A biaxial molecular magnet of spin 5 in a tilted field: bounds from sums of squares

A giant spin has the anisotropy D S_z² + E′(S_x² − S_y²), with D = −1 and E′ = −0.3, so that z is its easy axis and y its hard one. The Zeeman field is (2.5, 0, 1). On the 11 states of S = 5, with [S_x, S_y] = iS_z,
H = −0.3 S_x² + 0.3 S_y² − S_z² − 2.5 S_x − S_z.
Bound the lowest eigenvalue E.

Bounds are rounded outwards (lower ones down, upper ones up). Gaps and percentages come from the printed numbers, unless stated otherwise.

A coherent state along the unit vector n has ⟨S_x²⟩ = 22.5 n_x² + 2.5, so ⟨H⟩ = −6.75 n_x² + 6.75 n_y² − 22.5 n_z² − 12.5 n_x − 5 n_z − 2.5. At n = (0.34, 0, √0.8844), E ≤ −32.131. At the unrounded minimum the curvatures of ⟨H⟩/S are 6.6369 and 12.763, so harmonic fluctuations would lower its −32.1314 by (√12.763 − √6.6369)²/4, to −32.3796 (uncertified). With m the projection on the unrounded best n, the states m = 4 and 3 lie 9.70 and 17.6 above m = 5, and |⟨5|H|3⟩| ≈ 2.28. Mixing m ≥ 3 gives E ≤ −32.4235, m ≥ 1 gives E ≤ −32.4424 and m ≥ −3 gives E ≤ −32.4451.

Berezin–Lieb. H is an integral over coherent-state projectors, which resolve the identity, of a function found by S_x → 6 n_x and S_x² → 6·6.5 n_x² − 3. So E is at least that function's minimum on the sphere. The function is −11.7 n_x² + 11.7 n_y² − 39 n_z² − 15 n_x − 6 n_z + 3. Adding 42.12 (n² − 1) and completing squares, E ≥ 3 − 42.12 − 7.5²/30.42 − 3²/3.12 ≥ −43.854.

Real squares. Adding 1.095 times the Casimir S_x² + S_y² + S_z² = 30 gives H + 32.85 = 0.795 S_x² + 1.395 S_y² + 0.095 S_z² − 2.5 S_x − S_z. Completing each square, E ≥ −32.85 − 1.25²/0.795 − 0.5²/0.095 ≥ −37.447. Equality would need the sharp values S_x ≈ 1.57, S_y = 0 and S_z ≈ 5.26, against ΔS_x ΔS_y ≥ |⟨S_z⟩|/2 ≈ 2.63.

Complex squares are positive too, and bring in the commutators:
A = 0.7044 S_x + 0.9581 iS_y − 1.24885, A†A = 0.49617936 S_x² + 0.91795561 S_y² − 1.75937988 S_x − 0.67488564 S_z + 1.5596263225,
B = 0.0044 S_z − 0.0023 iS_y − 0.02095, B†B = 0.00000529 S_y² + 0.00001936 S_z² − 0.00001012 S_x − 0.00018436 S_z + 0.0004389025.
With 1.0044 times the Casimir,
H + 30.132 = 0.7044 S_x² + 1.3044 S_y² + 0.0044 S_z² − 2.5 S_x − S_z = A†A/0.7044 + B†B/0.0044 + r S_y² − 1.24885²/0.7044 − 0.02095²/0.0044,
where r = 1.3044 − 0.9581²/0.7044 − 0.0023²/0.0044 ≈ 2.4×10⁻⁵ > 0. So E ≥ −30.132 − 1.24885²/0.7044 − 0.02095²/0.0044 ≥ −32.44588.

Diagonalization gives E ≤ −32.445249, which is about 0.314 below the best coherent state's −32.1314. Gaps are shares of that 0.314. The harmonic estimate is too high by 21%. The best sums of squares of polynomials of degree d in the spin give these bounds, beside the (uncertified) moments of their dual solutions. Each row has its own certificate, which isn't printed, so d = 1 can beat the rounded squares above.
d | operators | E ≥ | gap | ⟨S_x²⟩ | ⟨S_y²⟩ | ⟨S_z²⟩ | ⟨S_x⟩ | ⟨S_z⟩ | time
1 | 4 | −32.445766 | 0.16% | 6.30 | 1.71 | 22.00 | 1.77 | 4.64 | 20 ms
2 | 9 | −32.445300 | 0.016% | 6.29 | 1.70 | 22.01 | 1.77 | 4.63 | 50 ms
3 | 16 | −32.445255 | 0.0019% | 6.29 | 1.70 | 22.01 | 1.77 | 4.63 | 0.2 s
exact | – | −32.445250 | – | 6.29 | 1.70 | 22.01 | 1.77 | 4.63 | –

For other spins, with the linear terms multiplied by S/5, the energy, that scale and each method's gap are below. The row S = 5 uses the figures above, and the others unrounded ones.
S | E ≤ | scale | Berezin–Lieb | real squares | d = 1 | d = 2
5/2 | −8.294 | 0.206 | 2992% | 1183% | 482% | 1.8%
5 | −32.445 | 0.314 | 3633% | 1593% | 0.16% | 0.016%
10 | −128.713 | 0.573 | 3813% | 1761% | 0.69% | ≤0.01%
20 | −512.944 | 1.10 | 3874% | 1837% | 0.47% | ≤0.01%